Band minimum with Rashba spin–orbit coupling, in an oblique lattice with plane group p1

A spin-½ particle in the infinite plane has H = p² + 0.8 p₁σy − 0.8 p₂σx + V, where p₁ and p₂ are the components of −i∇ along ∇x and across it (on the side of ∇y), and

V = 0.4 C₁ + 0.4 C₂ + 0.3 C₃
C₁ = sin x
C₂ = sin y
C₃ = sin(x + y)

The coordinates are the phases bᵢ·r of the cell's reciprocal basis, so ∇² = ∂x² + 0.5∂x∂y + 2∂y², with energies in units of ħ²b₁²/2m. Reciprocal vectors G = (h, j) have integer entries, and |G|² = h² + 0.5hj + 2j². Bound its least energy E₁ over all Bloch vectors. Γ is the point k = 0.

Bounds are rounded outwards (lower ones down, upper ones up), and squared distances are rounded up. Percentages come from the printed numbers.

Term by term V ≥ −(0.4×1 + 0.4×1 + 0.3×1) = −1.1, and subdividing the cell proves V ≥ v = −0.956. First bound E₀, the least energy of p² + V, whose eigenfunction is positive and so fully symmetric.

function | t = p² | mean square
f₁ = 1 | 0 | 1
f₂ = sin x | 1 | 1/2
f₃ = cos y | 2 | 1/2
f₄ = sin y | 2 | 1/2
f₅ = cos(x − y) | 2.5 | 1/2
f₆ = cos(x + y) | 3.5 | 1/2
f₇ = sin(x + y) | 3.5 | 1/2
f₈ = cos 2x | 4 | 1/2
f₉ = cos(2x + y) | 7 | 1/2

C₁f₁ = f₂
C₂f₁ = f₄
C₃f₁ = f₇
Vf₁ = 0.4 f₂ + 0.4 f₄ + 0.3 f₇
C₁f₂ = (1/2) f₁ − (1/2) f₈
C₂f₂ = (1/2) f₅ − (1/2) f₆
C₃f₂ = (1/2) f₃ − (1/2) f₉
Vf₂ = 0.2 f₁ + 0.15 f₃ + 0.2 f₅ − 0.2 f₆ − 0.2 f₈ − 0.15 f₉

Orthogonal to f₁ and f₂, p² + V ≥ t + v ≥ 1 − 0.956 = 0.044. So E = −0.158 is a lower bound if the Schur complement of p² + V − E on f₁ and f₂ is nonnegative. Each other function lowers that by at most the product of its couplings over t + v − E, which leaves [[a, b], [b, c]], with
a = 0.158 − 0.08/1.202 − 0.045/2.702 ≥ 0.0747
c = 0.579 − 0.01125/1.202 − 0.02/1.702 − 0.02/2.702 − 0.02/3.202 − 0.01125/6.202 ≥ 0.5424
b = 0.2
As a > 0 and ac ≥ b², E₀ ≥ −0.158. From above, f₁ + u f₂ has energy (0.4 u + 0.5 u²)/(1 + 0.5 u²), and u = −0.37 gives E₀ ≤ −0.074. More functions give −0.1285 ≤ E₀ ≤ −0.1284.

Without V the least energy is min [p² − 0.8 |p|] = −0.16, so E₁ ≥ −1.116. Multiplying the minimizing spinor plane wave by that eigenfunction gives E₁ ≤ E₀ − 0.16 ≤ −0.288. Completing squares, H = (p₁ + 0.4σy)² + (p₂ − 0.4σx)² − 0.32 + V. A gauge field, even a matrix one, can't bring the kinetic energy below that of the spinor's modulus, so this diamagnetic inequality gives E₁ ≥ E₀ − 0.32 ≥ −0.449. Or give a share s of p² to the spin terms and the rest to V, and add the two parts' least energies. These rows include the best of s = 0.1, 0.2, …, 0.9:

s | spin part ≥ | lattice part ≥ | E₁ ≥
0.4 | −0.400 | −0.204 | −0.604
0.6 | −0.267 | −0.281 | −0.548
0.8 | −0.200 | −0.432 | −0.632

The equal energies at ±k (time reversal) leave 1/2 of the zone, a polygon with corners (4/31, −16/31), (−4/31, 16/31), (19/31, −14/31), (12/31, 14/31) and (12/31, −17/31). Keep 78 spinor waves, and use H ≥ p² − 0.8 |p| − 0.956 on the rest, with |p| ≥ |G| − max |k|, in a Schur complement at energy 0.7, to get a lower matrix. Cut the domain into cells, and let μ be the lower matrix's least eigenvalue at k, which is at most the lowest band there. For any point c, μ − |k − c|² is concave in k, so its least value at the corners bounds the whole cell. With rounded entries, eight triangles give E₁ ≥ −0.414:

corners | μ there | c | squared distance to c | least difference
(0, 0), (−4/31, 16/31), (12/31, 14/31) | −0.216, −0.255, −0.267 | (0.14, 0.28) | 0.196, 0.153, 0.142 | −0.412
(4/31, −16/31), (0, 0), (8/31, −1/31) | −0.255, −0.216, −0.293 | (0.2, −0.26) | 0.146, 0.150, 0.114 | −0.407
(4/31, −16/31), (19/31, −14/31), (8/31, −1/31) | −0.255, −0.267, −0.293 | (0.28, −0.28) | 0.153, 0.142, 0.121 | −0.414
(4/31, −16/31), (19/31, −14/31), (12/31, −17/31) | −0.255, −0.267, −0.267 | (0.38, −0.48) | 0.071, 0.060, 0.010 | −0.327
(8/31, −1/31), (0, 0), (6/31, 7/31) | −0.293, −0.216, −0.335 | (0.22, 0.14) | 0.058, 0.103, 0.015 | −0.351
(8/31, −1/31), (6/31, 7/31), (12/31, 14/31) | −0.293, −0.335, −0.267 | (0.32, 0.2) | 0.119, 0.016, 0.140 | −0.412
(8/31, −1/31), (1/2, 0), (12/31, 14/31) | −0.293, −0.296, −0.267 | (0.32, 0.2) | 0.119, 0.095, 0.140 | −0.412
(8/31, −1/31), (19/31, −14/31), (1/2, 0) | −0.293, −0.267, −0.296 | (0.48, −0.21) | 0.093, 0.119, 0.091 | −0.387

Ritz's value at about (0.517, −0.209), found by the bisection below, gives E₁ ≤ −0.342598. The slack is the distance to the best upper bound, as a share of E₀ − E₁ ≈ 0.214. Now bisect the worst cell repeatedly, each half keeping its parent's bound if that is better. Here the corner values and distances aren't rounded.

method | E₁ ≥ | slack | time
diamagnetic | −0.449 | 50% | –
sharing, s = 0.6 | −0.548 | 96% | –
three triangles | −0.791 | 210% | 17 ms
eight triangles | −0.410 | 31% | 59 ms
30 triangles | −0.353 | 4.9% | 0.3 s
120 triangles | −0.342668 | 0.033% | 0.9 s

So −0.342668 ≤ E₁ ≤ −0.342598. At Γ the band is at least −0.216, so the minimum isn't there. The spin terms gain between 1.33 and 1.34 times what they do without V. At other couplings:

spin–orbit terms times | E₀ − E₁ | without V | a near-best k
0.5 | [0.050, 0.051] | 0.040 | (0.08, −0.14)
1 | [0.214, 0.215] | 0.160 | (0.52, −0.21)
1.5 | [0.477, 0.478] | 0.360 | (0.56, −0.34)